Temple's inequality for the three-state quantum Potts model on a pentagon

The bonds ⟨ij⟩ are 1–2, 1–5, 2–3, 3–4, 4–5. Each site has one of three colours. A bond with equal colours has energy J, and each change of one site's colour has amplitude −h. Enclose the lowest eigenvalue E₀ for
  (a) J = −3; h = 2
  (b) J = −4; h = 3

Bounds on energies and overlaps are rounded outwards (lower ones down, upper ones up). Percentages come from the rounded numbers as printed.

(a) No off-diagonal element is positive, so by Perron–Frobenius some ground state is nonnegative and has every symmetry. Up to the site permutations (1 2 3 4 5) and (1 2)(3 5), and renaming the colours, the amplitudes (with their weights) are ψ₁ on AAAAA (3), ψ₂ on AAAAB (30), ψ₃ on AAABB (30), ψ₄ on AAABC (30), ψ₅ on AABAB (30), ψ₆ on AABAC (30), ψ₇ on AABBC (30), ψ₈ on AABCB (30), ψ₉ on ABABC (30). The weight w counts the configurations that share an amplitude. H is symmetric for the squared norm Σ wψ², and ⟨H⟩ = Σ wψ(Hψ)/Σ wψ². On the amplitudes, H acts as
  (Hψ)₁ = −15ψ₁ − 20ψ₂
  (Hψ)₂ = −2ψ₁ − 11ψ₂ − 4ψ₃ − 4ψ₄ − 4ψ₅ − 4ψ₆
  (Hψ)₃ = −4ψ₂ − 13ψ₃ − 4ψ₄ − 2ψ₅ − 4ψ₇ − 2ψ₈
  (Hψ)₄ = −4ψ₂ − 4ψ₃ − 6ψ₄ − 4ψ₇ − 4ψ₈ − 4ψ₉
  (Hψ)₅ = −4ψ₂ − 2ψ₃ − 7ψ₅ − 4ψ₆ − 2ψ₈ − 4ψ₉
  (Hψ)₆ = −4ψ₂ − 4ψ₅ − 3ψ₆ − 4ψ₇ − 4ψ₈ − 4ψ₉
  (Hψ)₇ = −4ψ₃ − 4ψ₄ − 4ψ₆ − 10ψ₇ − 4ψ₈
  (Hψ)₈ = −2ψ₃ − 4ψ₄ − 2ψ₅ − 4ψ₆ − 4ψ₇ − 3ψ₈ − 4ψ₉
  (Hψ)₉ = −4ψ₄ − 4ψ₅ − 4ψ₆ − 4ψ₈ − 4ψ₉

Delete row and column 2. What is left maps (1, 5, 4, 3, 3, 5, 4, 3) to (−15, −115, −92, −63, −69, −114, −88, −68), so none of its levels is below the smallest entry-by-entry ratio of the second vector to the first (Barta). By interlacing, the second level of these equations is at least β = −23. Then ⟨(H − E₀)(H − β)⟩ ≥ 0 gives E₀ ≥ ⟨H⟩ − σ²/(β − ⟨H⟩), for a state of variance σ² with ⟨H⟩ < β (Temple), while E₀ ≤ ⟨H⟩.

ψ = (4, 2, 2, 1, 1, 1, 1, 1, 1) has Hψ = (−100, −50, −46, −34, −29, −27, −30, −25, −20), and
  ⟨ψ|ψ⟩ = 48 + 120 + 120 + 30 + 30 + 30 + 30 + 30 + 30 = 468
  ⟨ψ|Hψ⟩ = −1200 − 3000 − 2760 − 1020 − 870 − 810 − 900 − 750 − 600 = −11910
  ⟨Hψ|Hψ⟩ = 30000 + 75000 + 63480 + 34680 + 25230 + 21870 + 27000 + 18750 + 12000 = 308010
So ⟨H⟩ = −11910/468 = −1985/78 ≤ −25.4487 and σ² = 308010/468 − (11910/468)² ≈ 10.5038. In terms of the three sums, Temple's bound is (β⟨ψ|Hψ⟩ − ⟨Hψ|Hψ⟩)/(β⟨ψ|ψ⟩ − ⟨ψ|Hψ⟩), so E₀ ≥ [−23·(−11910) − 308010]/[−23·468 + 11910] = −5680/191 ≥ −29.7383.

ψ = (16, 9, 8, 6, 5, 5, 6, 5, 4) has Hψ = (−420, −227, −208, −164, −133, −131, −156, −125, −100), and
  ⟨ψ|ψ⟩ = 768 + 2430 + 1920 + 1080 + 750 + 750 + 1080 + 750 + 480 = 10008
  ⟨ψ|Hψ⟩ = −20160 − 61290 − 49920 − 29520 − 19950 − 19650 − 28080 − 18750 − 12000 = −259320
  ⟨Hψ|Hψ⟩ = 529200 + 1545870 + 1297920 + 806880 + 530670 + 514830 + 730080 + 468750 + 300000 = 6724200
So ⟨H⟩ = −259320/10008 ≤ −25.9112 and σ² = 6724200/10008 − (259320/10008)² ≈ 0.4885. Then E₀ ≥ [−23·(−259320) − 6724200]/[−23·10008 + 259320] ≥ −26.0791. This state's squared overlap with the ground state is at least (β − ⟨H⟩)/(β − E₀) (Eckart), and so by the lower bound at least 0.945.

Hence −26.0791 ≤ E₀ ≤ −25.9112, a gap of 1.5% of the trial energy's depth below the best unsymmetrized configuration (at −15). Numerically (uncertified) E₀ ≈ −25.9299, so the lower bound has 89% of the slack.

(b) Now
  (Hψ)₁ = −20ψ₁ − 30ψ₂
  (Hψ)₂ = −3ψ₁ − 15ψ₂ − 6ψ₃ − 6ψ₄ − 6ψ₅ − 6ψ₆
  (Hψ)₃ = −6ψ₂ − 18ψ₃ − 6ψ₄ − 3ψ₅ − 6ψ₇ − 3ψ₈
  (Hψ)₄ = −6ψ₂ − 6ψ₃ − 8ψ₄ − 6ψ₇ − 6ψ₈ − 6ψ₉
  (Hψ)₅ = −6ψ₂ − 3ψ₃ − 10ψ₅ − 6ψ₆ − 3ψ₈ − 6ψ₉
  (Hψ)₆ = −6ψ₂ − 6ψ₅ − 4ψ₆ − 6ψ₇ − 6ψ₈ − 6ψ₉
  (Hψ)₇ = −6ψ₃ − 6ψ₄ − 6ψ₆ − 14ψ₇ − 6ψ₈
  (Hψ)₈ = −3ψ₃ − 6ψ₄ − 3ψ₅ − 6ψ₆ − 6ψ₇ − 4ψ₈ − 6ψ₉
  (Hψ)₉ = −6ψ₄ − 6ψ₅ − 6ψ₆ − 6ψ₈ − 6ψ₉

Delete row and column 2. What is left maps (1, 5, 4, 3, 3, 5, 4, 3) to (−20, −165, −134, −93, −102, −166, −130, −102), so β = −34.

ψ = (4, 2, 2, 2, 1, 1, 2, 1, 1) has Hψ = (−140, −78, −78, −64, −43, −46, −64, −49, −36), and
  ⟨ψ|ψ⟩ = 48 + 120 + 120 + 120 + 30 + 30 + 120 + 30 + 30 = 648
  ⟨ψ|Hψ⟩ = −1680 − 4680 − 4680 − 3840 − 1290 − 1380 − 3840 − 1470 − 1080 = −23940
  ⟨Hψ|Hψ⟩ = 58800 + 182520 + 182520 + 122880 + 55470 + 63480 + 122880 + 72030 + 38880 = 899460
So ⟨H⟩ = −23940/648 = −665/18 ≤ −36.9444 and σ² = 899460/648 − (23940/648)² ≈ 23.1636. Then E₀ ≥ [−34·(−23940) − 899460]/[−34·648 + 23940] = −2375/53 ≥ −44.8114.

ψ = (14, 8, 8, 6, 5, 5, 6, 5, 4) has Hψ = (−520, −306, −294, −234, −191, −188, −228, −185, −150), and
  ⟨ψ|ψ⟩ = 588 + 1920 + 1920 + 1080 + 750 + 750 + 1080 + 750 + 480 = 9318
  ⟨ψ|Hψ⟩ = −21840 − 73440 − 70560 − 42120 − 28650 − 28200 − 41040 − 27750 − 18000 = −351600
  ⟨Hψ|Hψ⟩ = 811200 + 2809080 + 2593080 + 1642680 + 1094430 + 1060320 + 1559520 + 1026750 + 675000 = 13272060
So ⟨H⟩ = −351600/9318 ≤ −37.7334 and σ² = 13272060/9318 − (351600/9318)² ≈ 0.5355. Then E₀ ≥ [−34·(−351600) − 13272060]/[−34·9318 + 351600] ≥ −37.8769. This state's squared overlap with the ground state is at least 0.962.

Hence −37.8769 ≤ E₀ ≤ −37.7334, a gap of 0.81% of the trial energy's depth below the best unsymmetrized configuration (at −20). Numerically E₀ ≈ −37.7502, so the lower bound has 88% of the slack.